Bounds on the magnetization of the Hubbard model on a chain with four-rings and six sites per cell at n = 1

Spin-½ electrons move on an infinite one-dimensional lattice with sites A, B, C, D, E and F in each cell. Each cell's bonds, with the far end's cell offset in brackets, are of three types:
  α: A–B, A–E, B–C, C–E
  β: B–D, B–F, D–E, E–F
  γ: F–D(1)
Coordination numbers are 2 for A and C, 4 for B and E, and 3 for D and F.

  H = −Σ_bonds t T_ij + Σ_sites (U/2) q_i²,

with T_ij = Σ_σ (c†_iσ c_jσ + h.c.) and q_i = n_i − 1. Here t = 1 and U = 4. There is n = 1 electron per site. Let m be twice the total Sᶻ per site, and e(m) the lowest energy per site at that m. How large can m be in a ground state, with and without a field term −b m?

Bounds are rounded outwards (lower ones down, upper ones up), the lines' intercepts down and trial values Φ up. Percentages come from the printed numbers, and the percentage of saturation is rounded up.

Lower bounds come from Anderson's argument. In a symmetry-averaged state equivalent terms have equal means, so one cell of H − 2bSᶻ has the same mean as any cluster operator h with the same total coefficient for each type of term. That mean is at least the lowest level of h over all particle numbers. The equivalent sites are A ~ C, B ~ E and D ~ F. The coefficients are optimized on the sites A0 B0 F0 D1, and then on F0 A1 B1 C1 D1 E1 F1 D2, in 7 s a point. Sites are named by position, so B1 is site B of cell 1. Upper bounds are from matrix-product states of bond dimension up to 56. The gap between the two is given relative to the energy 0.6460 that the lowest trial state gains over uncorrelated sites, filled at random so as to minimize just the on-site terms. These have energy 0.

At m = 1/6, with sites numbered from 1 as listed, the coefficients on four sites, at b = 0.28, round to
  h = −4 T_12 − 4 T_23 − T_34 + 4 q_1² + 4 q_2² + 4.15 q_3² − 0.15 q_4² − 1.12 Sᶻ_1 − 1.12 Sᶻ_2 − 0.48 Sᶻ_3 − 0.64 Sᶻ_4.
With 0, 1, 2, … electrons the lowest levels are about 12.00, 1.80, −5.29, −8.036, −8.039, −8.036, −5.29, 1.80, 12.00. The proved minimum gives e ≥ [−8.0393 + 0.28]/6 ≥ −1.2933. A separate certificate, not shown, has less rounded coefficients, and its own minimum over all particle numbers gives −1.2923.

At m = 5/6, the coefficients on four sites, at b = 1.94, round to
  h = −4 T_12 − 4 T_23 − T_34 + 4 q_1² + 4 q_2² + 4.29 q_3² − 0.29 q_4² − 7.76 Sᶻ_1 − 7.76 Sᶻ_2 − 6.78 Sᶻ_3 − 0.98 Sᶻ_4.
The levels are about 12.00, −1.51, −9.35, −11.642, −11.646, −11.642, −9.35, −1.51, 12.00. The proved minimum gives e ≥ [−11.6457 + 1.94 × 5]/6 ≥ −0.3243. A separate certificate with less rounded coefficients gives −0.3237.

The table's other lower bounds, including all those on 8 sites, come from separate certificates that are not shown. Unless stated otherwise, what follows uses the better lower bound in each row. Full polarization is m = 1. Each certificate holds at every m, as a line of slope b below e(m).
m | lower bound, 4 sites | lower bound, 8 sites | upper bound | gap | the better bound's line
0 | −1.3312 | −0.6684 | −0.6460 | 3.5% | −0.6684
1/6 | −1.2923 | −0.6539 | −0.6325 | 3.3% | −0.6693 + 0.092m
1/3 | −1.2391 | −0.6360 | −0.6113 | 3.8% | −0.712 + 0.228m
1/2 | −0.9691 | −0.5937 | −0.5689 | 3.8% | −0.7307 + 0.274m
2/3 | −0.6474 | −0.5153 | −0.5090 | 0.98% | −1.0447 + 0.794m
5/6 | −0.3237 | −0.2741 | −0.2604 | 2.1% | −1.6441 + 1.644m
The fully polarized state is a single product state, with e(1) = 0 exactly.

Without a field, no line may lie above a trial energy at the ground state's m. Here the state with m = 0 reaches −0.6460, so m ≤ (−0.6460 + 0.6693)/0.092 ≤ 0.26. That is 26% of saturation at most. The lattice is bipartite with equal sublattices and half filled, so by Lieb's theorem finite periodic samples of even length have singlet ground states. By convexity and spin reversal e(0) is the minimum, so full polarization costs at least 0.0000 + 0.6460 = 0.646 and at most 0.0000 + 0.6684 = 0.6684 per site. To beat the state with m = 5/6, saturation needs b ≥ (0.0000 + 0.2604)/(1/6) ≥ 1.562.

In a field, m minimizes e − bm. A line a + sm and a trial value Φ of e − bm then require a + (s − b)m ≤ Φ.
  At b = 0.3 the state with m = 1/2 reaches −0.7189, so m ≥ (−0.7189 + 0.6693)/(0.092 − 0.3) ≥ 0.23 and m ≤ (−0.7189 + 1.0447)/(0.794 − 0.3) ≤ 0.66.
  At b = 0.7 the state with m = 2/3 reaches −0.9756, so m ≥ (−0.9756 + 0.7307)/(0.274 − 0.7) ≥ 0.57 and m ≤ (−0.9756 + 1.6441)/(1.644 − 0.7) ≤ 0.71.
  At b = 1 the state with m = 2/3 reaches −1.1756, so m ≥ (−1.1756 + 1.0447)/(0.794 − 1) ≥ 0.63 and m ≤ (−1.1756 + 1.6441)/(1.644 − 1) ≤ 0.73.
  At b = 1.3 the state with m = 2/3 reaches −1.3756, so m ≥ (−1.3756 + 1.0447)/(0.794 − 1.3) ≥ 0.65 and m ≤ (−1.3756 + 1.6441)/(1.644 − 1.3) ≤ 0.79.

Convexity also brackets the field that holds a given m between chords (lower limits under 0.01 are left out):
  m = 1/6: b ≤ (−0.5689 + 0.6539)/(1/3) ≤ 0.26
  m = 1/3: b ≥ (−0.6360 + 0.6460)/(1/3) ≥ 0.03 and b ≤ (−0.5090 + 0.6360)/(1/3) ≤ 0.39
  m = 1/2: b ≥ (−0.5937 + 0.6325)/(1/3) ≥ 0.11 and b ≤ (−0.5090 + 0.5937)/(1/6) ≤ 0.51
  m = 2/3: b ≥ (−0.5153 + 0.5689)/(1/6) ≥ 0.32 and b ≤ (−0.2604 + 0.5153)/(1/6) ≤ 1.53
  m = 5/6: b ≥ (−0.2741 + 0.5090)/(1/6) ≥ 1.40 and b ≤ (0.0000 + 0.2741)/(1/6) ≤ 1.65